# What squares of pair operators can't prove: two As–N π bonds and two lone pairs of AsN at 1.38 Å

AsN, with its nuclei 1.38 Å apart along z. We keep 8 electrons in 6 localized RHF/def2-TZVP orbitals, and freeze the other 32. Filled in the mean field: 1 = s(As), 2 = sp(N), 3 = πx(As–N), 4 = πy(As–N). Empty: 5 = πx*(As–N), 6 = πy*(As–N).

H = Σ h_pq E_pq + ½ Σ (pq|rs) (E_pq E_rs − δ_qr E_ps), where E_pq = a†_p↑ a_q↑ + a†_p↓ a_q↓. It is defined by these rounded integrals, in millihartree, with h_pq = h_qp and (pq|rs) = (qp|rs) = (rs|pq). Any others are zero.
h11 = −2752, h22 = −3562, h33 = −3277, h44 = −3277, h55 = −2837, h66 = −2837, h12 = 76, h35 = 492, h46 = 492
(11|11) = 488, (11|22) = 228, (11|33) = 309, (11|44) = 309, (11|55) = 339, (11|66) = 339, (22|22) = 741, (22|33) = 465, (22|44) = 465, (22|55) = 438, (22|66) = 438, (33|33) = 475, (33|44) = 434, (33|55) = 430, (33|66) = 398, (44|44) = 475, (44|55) = 398, (44|66) = 430, (55|55) = 423, (55|66) = 387, (66|66) = 423
(12|12) = 2, (13|13) = 24, (14|14) = 24, (15|15) = 50, (16|16) = 50, (23|23) = 33, (24|24) = 33, (25|25) = 42, (26|26) = 42, (34|34) = 21, (35|35) = 124, (36|36) = 12, (45|45) = 12, (46|46) = 124, (56|56) = 18
(11|12) = 1, (11|35) = 63, (11|46) = 63, (22|12) = −9, (22|35) = −182, (22|46) = −182, (33|12) = −11, (33|35) = −93, (33|46) = −83, (44|12) = −11, (44|35) = −83, (44|46) = −93, (55|12) = −8, (55|35) = −68, (55|46) = −64, (66|12) = −8, (66|35) = −64, (66|46) = −68
(12|35) = 2, (12|46) = 2, (13|15) = 33, (13|23) = −2, (13|25) = −4, (14|16) = 33, (14|24) = −2, (14|26) = −4, (15|23) = 1, (15|25) = −9, (16|24) = 1, (16|26) = −9, (23|25) = −35, (24|26) = −35, (34|36) = −5, (34|45) = −5, (34|56) = 16, (35|46) = 99, (36|45) = 12, (36|56) = −2, (45|56) = −2

Proved bounds are rounded outwards, and gaps and percentages come from the printed numbers. Means, estimates and other approximate numbers below are rounded one at a time, so a list of them can miss its exact total in the last digit, and one that shows as zero may just be small.

A lower bound L on the lowest energy E of 8 electrons is proved by writing H − L as a sum of squares |A|² = A†A, plus terms that vanish for 8 electrons. Suppose that each A is a linear combination of annihilators and products of two annihilators, or is the adjoint of one. These are the D and Q conditions on the two-electron density matrix. How high can L be? It can't exceed the mean of H under any linear rule for taking means that gives 1 the mean 1, those vanishing terms the mean 0, and each such square a nonnegative mean, even if no state has those means. The aim is to build such a rule by hand, with as low an energy as possible, and then to find a square of another type that rules it out.

## How pairs couple

The mean-field determinant Φ = |222200⟩ has the energy −2·2752 − 2·3562 − 2·3277 − 2·3277 + 488 + 741 + 475 + 475 + 4·228 + 4·309 + 4·309 + 4·465 + 4·465 + 4·434 − 2·2 − 2·24 − 2·24 − 2·33 − 2·33 − 2·21 = −14991. Let P_pp = a_p↓ a_p↑ and P_pq = a_q↓ a_p↑ + a_p↓ a_q↑ remove singlet pairs, and let R_pq = (√2 a_q↑ a_p↑, a_q↓ a_p↑ + a_q↑ a_p↓, √2 a_q↓ a_p↓) remove a triplet pair. Write P12 for P_pq with p = 1 and q = 2, and so on. Each of these operators with p ≠ q is √2 times a normalized one.

H moves a normalized pair from the filled orbitals i, j to the empty orbitals a, b with the amplitude (ia|jb) + (ib|ja) for a singlet and (ia|jb) − (ib|ja) for a triplet, except that each doubly occupied orbital brings a factor 1/√2. Where that factor occurs once, we use 0.7, which keeps the numbers rational and just shrinks that excitation by 1%.

| singlet from | to 55 | to 56 | to 66 |
| --- | --- | --- | --- |
| 11 | 50 | 0 | 50 |
| 12 | −12.6 | 0 | −12.6 |
| 13 | 0 | 0 | 0 |
| 14 | 0 | 0 | 0 |
| 22 | 42 | 0 | 42 |
| 23 | 0 | 0 | 0 |
| 24 | 0 | 0 | 0 |
| 33 | 124 | 0 | 12 |
| 34 | 0 | 111 | 0 |
| 44 | 12 | 0 | 124 |

| triplet from | to 56 |
| --- | --- |
| 12 | 0 |
| 13 | 0 |
| 14 | 0 |
| 23 | 0 |
| 24 | 0 |
| 34 | 87 |

## A density matrix that no state has

In a real state, each excitation with the amplitude t has to be paid for with a probability t² of being excited. But pair operators can't tell whether several excitations share the same probability. Choose some filled orbitals and as many empty ones, and let Ω be Φ with all the electrons of the first moved into the second. Match the pairs in the first set one-to-one with those in the second, singlets with singlets and triplets with triplets, and let χ be the sum of those pair excitations of Φ, each with the sign that lowers the energy. Then take means with
ρ = (|Φ⟩⟨Φ| + t |χ⟩⟨Φ| + t |Φ⟩⟨χ| + t² |Ω⟩⟨Ω|)/(1 + t²).
With two or more orbitals in each set, this isn't a positive operator. But if A removes two electrons, with the vectors of coefficients x on the chosen filled pairs and y on the chosen empty ones, then |AΦ| ≥ |x|, |AΩ| ≥ |y| and |⟨Aχ|AΦ⟩| ≤ |x||y|. So the mean of |A|² is at least (|x| − t|y|)²/(1 + t²) ≥ 0. The same holds if A adds two, with x and y exchanged, and operators that add or remove one electron don't see χ at all. With v = −⟨χ|H|Φ⟩, which is the sum of the sizes of the matched amplitudes with each triplet counted three times, and Δ for the energy of Ω above Φ, the mean of H lies (2tv − t²Δ)/(1 + t²) below that in Φ. The best t makes this √(Δ²/4 + v²) − Δ/2. Of the choices that empty just one orbital, the table has only the main ones.

| emptied | filled | v for the best matching | Δ | lowering |
| --- | --- | --- | --- | --- |
| 3 | 5 | 124 | 644 | 23.1 |
| 4 | 6 | 124 | 644 | 23.1 |
| 12 | 56 | 50 + 42 = 92 | 1617 | 5.2 |
| 13 | 56 | 50 + 124 = 174 | 1709 | 17.5 |
| 14 | 56 | 50 + 124 = 174 | 1709 | 17.5 |
| 23 | 56 | 42 + 124 = 166 | 1646 | 16.6 |
| 24 | 56 | 42 + 124 = 166 | 1646 | 16.6 |
| 34 | 56 | 124 + 111 + 124 + 3·87 = 620 | 1358 | 240.5 |

The best choice has Ω = |220022⟩ and
χ = (−P55†P33 − 0.5 P56†P34 − P66†P44 − 0.5 R56†·R34) Φ.
The best t is the unrounded lowering divided by v, so take t = 0.39. The mean of H is then −14991 − 277.0482/1.1521 ≤ −15231.4, and no proof from these squares can give a higher L.

For comparison, diagonalizing gives E ≈ −15063.8, and solving the semidefinite program shows that the best such proof gives L ≈ −15242.1 (both computed, not proved). So the true correlation energy is about 72.8, these squares allow 251.1, and ρ accounts for 94% of the difference.

## Looking for a square that it makes negative

The flaw in ρ is that one rare event, Ω, supports many excitations at once. An operator that undoes one electron's excitation can see that, because it meets every pair excitation that this electron is part of. So try squares of A + Σ c B, where A is E_ia, or the spin vector S_ia = ½ a_i† σ a_a with σ the Pauli matrices, and each B is an excitation E_bj or S_bj. Here i and j are among the orbitals that Ω empties, and a and b among those that it fills. Leaving out the factor 1/(1 + t²), the mean of |E_ia|² is 2t², from Ω, that of |E_bj|² is 2, from Φ, and that of E_ia†E_bj is t m, where m = ⟨χ|E_ai E_bj|Φ⟩. Different B have no cross terms. The best coefficients are therefore c = −t m/2, and leave (2 − Σ m²/2) t². For spin vectors, with m = ⟨χ|S_ai·S_bj|Φ⟩, each 2 becomes 1.5.

| A | m | lowest mean, divided by t² |
| --- | --- | --- |
| E35 | −2 with E53, −4 with E64 | −8.00 |
| E46 | −4 with E53, −2 with E64 | −8.00 |

The lowest mean is exactly zero for the other choices of A, which are E36, E45, S35, S36, S45 and S46.

So ρ fails the G condition. Take the square |E35 + 0.39 E53 + 0.78 E64|². Its values in Φ, between Φ and χ, and in Ω are 1.521, −3.9 and 2, so its mean is
(1.521 − 7.8 t + 2 t²)/(1 + t²) ≈ −1.1.
A square can't have a negative mean in any state, so no state, pure or mixed, has the one- and two-electron density matrices of ρ.

## What such squares add to the proof

A square can raise L only if it is negative under every rule that reaches L, and it stays useful in a tight proof only if it is nearly zero in the true ground state. These can pull apart, so beside each of the most negative ones, up to five in all, try the same operators with the coefficients that make it smallest in the ground state. The last column is the rise in the best L when that one square is allowed too (computed, not proved).

| operator to square | mean with ρ | mean in the ground state | rise in L |
| --- | --- | --- | --- |
| E35 + 0.39 E53 + 0.78 E64 | −1.056 | 0.933 | 38.2 |
| E35 + 0.13 E53 + 0.15 E64 | −0.250 | 0.005 | 39.6 |
| E46 + 0.78 E53 + 0.39 E64 | −1.056 | 0.933 | 38.2 |
| E46 + 0.15 E53 + 0.13 E64 | −0.250 | 0.005 | 39.6 |

## Result

It is proved that squares of pair operators alone can't give a bound above −15231.4 for this Hamiltonian, which is about 168 millihartree below the computed E. With all the squares in the last table they would give about −15176.9, and with every square of a one-electron operator (the full G condition) about −15067.6.

# The same method for two As–N π bonds and two lone pairs of AsN at 2.45 Å

AsN, with its nuclei 2.45 Å apart along z. We keep 8 electrons in 6 localized RHF/def2-TZVP orbitals, and freeze the other 32. Filled in the mean field: 1 = s(As), 2 = s(N), 3 = πx(As–N), 4 = πy(As–N). Empty: 5 = πx*(As–N), 6 = πy*(As–N).

H = Σ h_pq E_pq + ½ Σ (pq|rs) (E_pq E_rs − δ_qr E_ps), where E_pq = a†_p↑ a_q↑ + a†_p↓ a_q↓. It is defined by these rounded integrals, in millihartree, with h_pq = h_qp and (pq|rs) = (qp|rs) = (rs|pq). Any others are zero.
h11 = −2717, h22 = −3312, h33 = −2458, h44 = −2458, h55 = −2670, h66 = −2670, h12 = 6, h35 = 322, h46 = 322
(11|11) = 461, (11|22) = 180, (11|33) = 313, (11|44) = 313, (11|55) = 274, (11|66) = 274, (22|22) = 752, (22|33) = 344, (22|44) = 344, (22|55) = 501, (22|66) = 501, (33|33) = 326, (33|44) = 301, (33|55) = 353, (33|66) = 327, (44|44) = 326, (44|55) = 327, (44|66) = 353, (55|55) = 445, (55|66) = 407, (66|66) = 445
(13|13) = 49, (14|14) = 49, (15|15) = 33, (16|16) = 33, (23|23) = 38, (24|24) = 38, (25|25) = 82, (26|26) = 82, (34|34) = 13, (35|35) = 148, (36|36) = 12, (45|45) = 12, (46|46) = 148, (56|56) = 19
(11|12) = −2, (11|35) = 94, (11|46) = 94, (22|35) = −221, (22|46) = −221, (33|12) = −3, (33|35) = −27, (33|46) = −28, (44|12) = −3, (44|35) = −28, (44|46) = −27, (55|12) = −3, (55|35) = −118, (55|46) = −105, (66|12) = −3, (66|35) = −105, (66|46) = −118
(13|15) = 40, (13|23) = 2, (13|25) = −4, (14|16) = 40, (14|24) = 2, (14|26) = −4, (15|23) = 2, (15|25) = −4, (16|24) = 2, (16|26) = −4, (23|25) = −56, (24|26) = −56, (34|36) = 1, (34|45) = 1, (34|56) = 13, (35|46) = 124, (36|45) = 12, (36|56) = −7, (45|56) = −7

A lower bound L on the lowest energy E of 8 electrons is proved by writing H − L as a sum of squares |A|² = A†A, plus terms that vanish for 8 electrons. Suppose that each A is a linear combination of annihilators and products of two annihilators, or is the adjoint of one.

## How pairs couple

The mean-field determinant Φ = |222200⟩ has the energy −2·2717 − 2·3312 − 2·2458 − 2·2458 + 461 + 752 + 326 + 326 + 4·180 + 4·313 + 4·313 + 4·344 + 4·344 + 4·301 − 2·49 − 2·49 − 2·38 − 2·38 − 2·13 = −13219.

| singlet from | to 55 | to 56 | to 66 |
| --- | --- | --- | --- |
| 11 | 33 | 0 | 33 |
| 12 | −5.6 | 0 | −5.6 |
| 13 | 0 | 0 | 0 |
| 14 | 0 | 0 | 0 |
| 22 | 82 | 0 | 82 |
| 23 | 0 | 0 | 0 |
| 24 | 0 | 0 | 0 |
| 33 | 148 | 0 | 12 |
| 34 | 0 | 136 | 0 |
| 44 | 12 | 0 | 148 |

| triplet from | to 56 |
| --- | --- |
| 12 | 0 |
| 13 | 0 |
| 14 | 0 |
| 23 | 0 |
| 24 | 0 |
| 34 | 112 |

## A density matrix that no state has

Of the choices that empty just one orbital, the table has only the main ones.

| emptied | filled | v for the best matching | Δ | lowering |
| --- | --- | --- | --- | --- |
| 3 | 5 | 148 | 217 | 75.0 |
| 4 | 6 | 148 | 217 | 75.0 |
| 12 | 56 | 33 + 82 = 115 | 1817 | 7.2 |
| 13 | 56 | 33 + 148 = 181 | 1937 | 16.8 |
| 14 | 56 | 33 + 148 = 181 | 1937 | 16.8 |
| 23 | 56 | 82 + 148 = 230 | 1070 | 47.3 |
| 24 | 56 | 82 + 148 = 230 | 1070 | 47.3 |
| 34 | 56 | 148 + 136 + 148 + 3·112 = 768 | 634 | 513.9 |

The best choice has Ω = |220022⟩ and
χ = (−P55†P33 − 0.5 P56†P34 − P66†P44 − 0.5 R56†·R34) Φ.
The best t is the unrounded lowering divided by v, so take t = 0.67. The mean of H is then −13219 − 744.5174/1.4489 ≤ −13732.8, and no proof from these squares can give a higher L.

For comparison, diagonalizing gives E ≈ −13396.6, and solving the semidefinite program shows that the best such proof gives L ≈ −13845.0 (both computed, not proved). So the true correlation energy is about 177.6, these squares allow 626.0, and ρ accounts for 75% of the difference.

## Looking for a square that it makes negative

| A | m | lowest mean, divided by t² |
| --- | --- | --- |
| E35 | −2 with E53, −4 with E64 | −8.00 |
| E46 | −4 with E53, −2 with E64 | −8.00 |

The lowest mean is exactly zero for the other choices of A, which are E36, E45, S35, S36, S45 and S46.

So ρ fails the G condition. Take the square |E35 + 0.67 E53 + 1.34 E64|². Its values in Φ, between Φ and χ, and in Ω are 4.489, −6.7 and 2, so its mean is
(4.489 − 13.4 t + 2 t²)/(1 + t²) ≈ −2.5.
A square can't have a negative mean in any state, so no state, pure or mixed, has the one- and two-electron density matrices of ρ.

## What such squares add to the proof

The last column is the rise in the best L when that one square is allowed too (computed, not proved).

| operator to square | mean with ρ | mean in the ground state | rise in L |
| --- | --- | --- | --- |
| E35 + 0.67 E53 + 1.34 E64 | −2.479 | 2.718 | 27.7 |
| E35 + 0.35 E53 + 0.14 E64 | −0.350 | 0.053 | 0.0 |
| E46 + 1.34 E53 + 0.67 E64 | −2.479 | 2.718 | 27.7 |
| E46 + 0.14 E53 + 0.35 E64 | −0.350 | 0.053 | 0.0 |

## Result

It is proved that squares of pair operators alone can't give a bound above −13732.8 for this Hamiltonian, which is about 336 millihartree below the computed E. With all the squares in the last table they would give about −13817.0, and with every square of a one-electron operator (the full G condition) about −13421.0.

# The same method for two As–N π bonds and two lone pairs of AsN at 3.45 Å

AsN, with its nuclei 3.45 Å apart along z. We keep 8 electrons in 6 localized RHF/def2-TZVP orbitals, and freeze the other 32. Filled in the mean field: 1 = s(As), 2 = s(N), 3 = πx(As–N), 4 = πy(As–N). Empty: 5 = πx*(As–N), 6 = πy*(As–N).

H = Σ h_pq E_pq + ½ Σ (pq|rs) (E_pq E_rs − δ_qr E_ps), where E_pq = a†_p↑ a_q↑ + a†_p↓ a_q↓. It is defined by these rounded integrals, in millihartree, with h_pq = h_qp and (pq|rs) = (qp|rs) = (rs|pq). Any others are zero.
h11 = −2670, h22 = −3015, h33 = −2186, h44 = −2186, h55 = −2435, h66 = −2435, h12 = −1, h35 = 134, h46 = 134
(11|11) = 450, (11|22) = 152, (11|33) = 331, (11|44) = 331, (11|55) = 206, (11|66) = 206, (22|22) = 697, (22|33) = 256, (22|44) = 256, (22|55) = 567, (22|66) = 567, (33|33) = 302, (33|44) = 274, (33|55) = 277, (33|66) = 258, (44|44) = 302, (44|55) = 258, (44|66) = 277, (55|55) = 513, (55|66) = 465, (66|66) = 513
(13|13) = 62, (14|14) = 62, (15|15) = 19, (16|16) = 19, (23|23) = 27, (24|24) = 27, (25|25) = 109, (26|26) = 109, (34|34) = 14, (35|35) = 127, (36|36) = 9, (45|45) = 9, (46|46) = 127, (56|56) = 24
(11|12) = −1, (11|35) = 100, (11|46) = 100, (22|12) = −1, (22|35) = −208, (22|46) = −208, (33|12) = −1, (33|35) = 27, (33|46) = 20, (44|12) = −1, (44|35) = 20, (44|46) = 27, (55|12) = −1, (55|35) = −153, (55|46) = −135, (66|12) = −1, (66|35) = −135, (66|46) = −153
(13|15) = 35, (13|23) = 1, (13|25) = −3, (14|16) = 35, (14|24) = 1, (14|26) = −3, (15|23) = 1, (15|25) = −2, (16|24) = 1, (16|26) = −2, (23|25) = −54, (24|26) = −54, (34|36) = 4, (34|45) = 4, (34|56) = 9, (35|46) = 109, (36|45) = 9, (36|56) = −9, (45|56) = −9

A lower bound L on the lowest energy E of 8 electrons is proved by writing H − L as a sum of squares |A|² = A†A, plus terms that vanish for 8 electrons. Suppose that each A is a linear combination of annihilators and products of two annihilators, or is the adjoint of one.

## How pairs couple

The mean-field determinant Φ = |222200⟩ has the energy −2·2670 − 2·3015 − 2·2186 − 2·2186 + 450 + 697 + 302 + 302 + 4·152 + 4·331 + 4·331 + 4·256 + 4·256 + 4·274 − 2·62 − 2·62 − 2·27 − 2·27 − 2·14 = −12347.

| singlet from | to 55 | to 56 | to 66 |
| --- | --- | --- | --- |
| 11 | 19 | 0 | 19 |
| 12 | −2.8 | 0 | −2.8 |
| 13 | 0 | 0 | 0 |
| 14 | 0 | 0 | 0 |
| 22 | 109 | 0 | 109 |
| 23 | 0 | 0 | 0 |
| 24 | 0 | 0 | 0 |
| 33 | 127 | 0 | 9 |
| 34 | 0 | 118 | 0 |
| 44 | 9 | 0 | 127 |

| triplet from | to 56 |
| --- | --- |
| 12 | 0 |
| 13 | 0 |
| 14 | 0 |
| 23 | 0 |
| 24 | 0 |
| 34 | 100 |

## A density matrix that no state has

Of the choices that empty just one orbital, the table has only the main ones.

| emptied | filled | v for the best matching | Δ | lowering |
| --- | --- | --- | --- | --- |
| 3 | 5 | 127 | 325 | 43.7 |
| 4 | 6 | 127 | 325 | 43.7 |
| 12 | 56 | 19 + 109 = 128 | 2109 | 7.7 |
| 13 | 56 | 19 + 127 = 146 | 2980 | 7.1 |
| 14 | 56 | 19 + 127 = 146 | 2980 | 7.1 |
| 23 | 56 | 109 + 127 = 236 | 1125 | 47.5 |
| 24 | 56 | 109 + 127 = 236 | 1125 | 47.5 |
| 34 | 56 | 127 + 118 + 127 + 3·100 = 672 | 1502 | 256.8 |

The best choice has Ω = |220022⟩ and
χ = (−P55†P33 − 0.5 P56†P34 − P66†P44 − 0.5 R56†·R34) Φ.
The best t is the unrounded lowering divided by v, so take t = 0.38. The mean of H is then −12347 − 293.8312/1.1444 ≤ −12603.7, and no proof from these squares can give a higher L.

For comparison, diagonalizing gives E ≈ −12568.4, and solving the semidefinite program shows that the best such proof gives L ≈ −12957.0 (both computed, not proved). So the true correlation energy is about 221.4, these squares allow 610.0, and ρ accounts for 9.1% of the difference.

## Looking for a square that it makes negative

| A | m | lowest mean, divided by t² |
| --- | --- | --- |
| E35 | −2 with E53, −4 with E64 | −8.00 |
| E46 | −4 with E53, −2 with E64 | −8.00 |

The lowest mean is exactly zero for the other choices of A, which are E36, E45, S35, S36, S45 and S46.

So ρ fails the G condition. Take the square |E35 + 0.38 E53 + 0.76 E64|². Its values in Φ, between Φ and χ, and in Ω are 1.444, −3.8 and 2, so its mean is
(1.444 − 7.6 t + 2 t²)/(1 + t²) ≈ −1.0.
A square can't have a negative mean in any state, so no state, pure or mixed, has the one- and two-electron density matrices of ρ.

## What such squares add to the proof

The last column is the rise in the best L when that one square is allowed too (computed, not proved).

| operator to square | mean with ρ | mean in the ground state | rise in L |
| --- | --- | --- | --- |
| E35 + 0.38 E53 + 0.76 E64 | −1.009 | 1.536 | 0.1 |
| E35 + 0.07 E53 + 0.22 E64 | −0.332 | 0.679 | 0.0 |
| E46 + 0.76 E53 + 0.38 E64 | −1.009 | 1.536 | 0.1 |
| E46 + 0.22 E53 + 0.07 E64 | −0.332 | 0.679 | 0.0 |

## Result

It is proved that squares of pair operators alone can't give a bound above −12603.7 for this Hamiltonian, which is about 35 millihartree below the computed E. With all the squares in the last table they would give about −12956.9, and with every square of a one-electron operator (the full G condition) about −12579.0.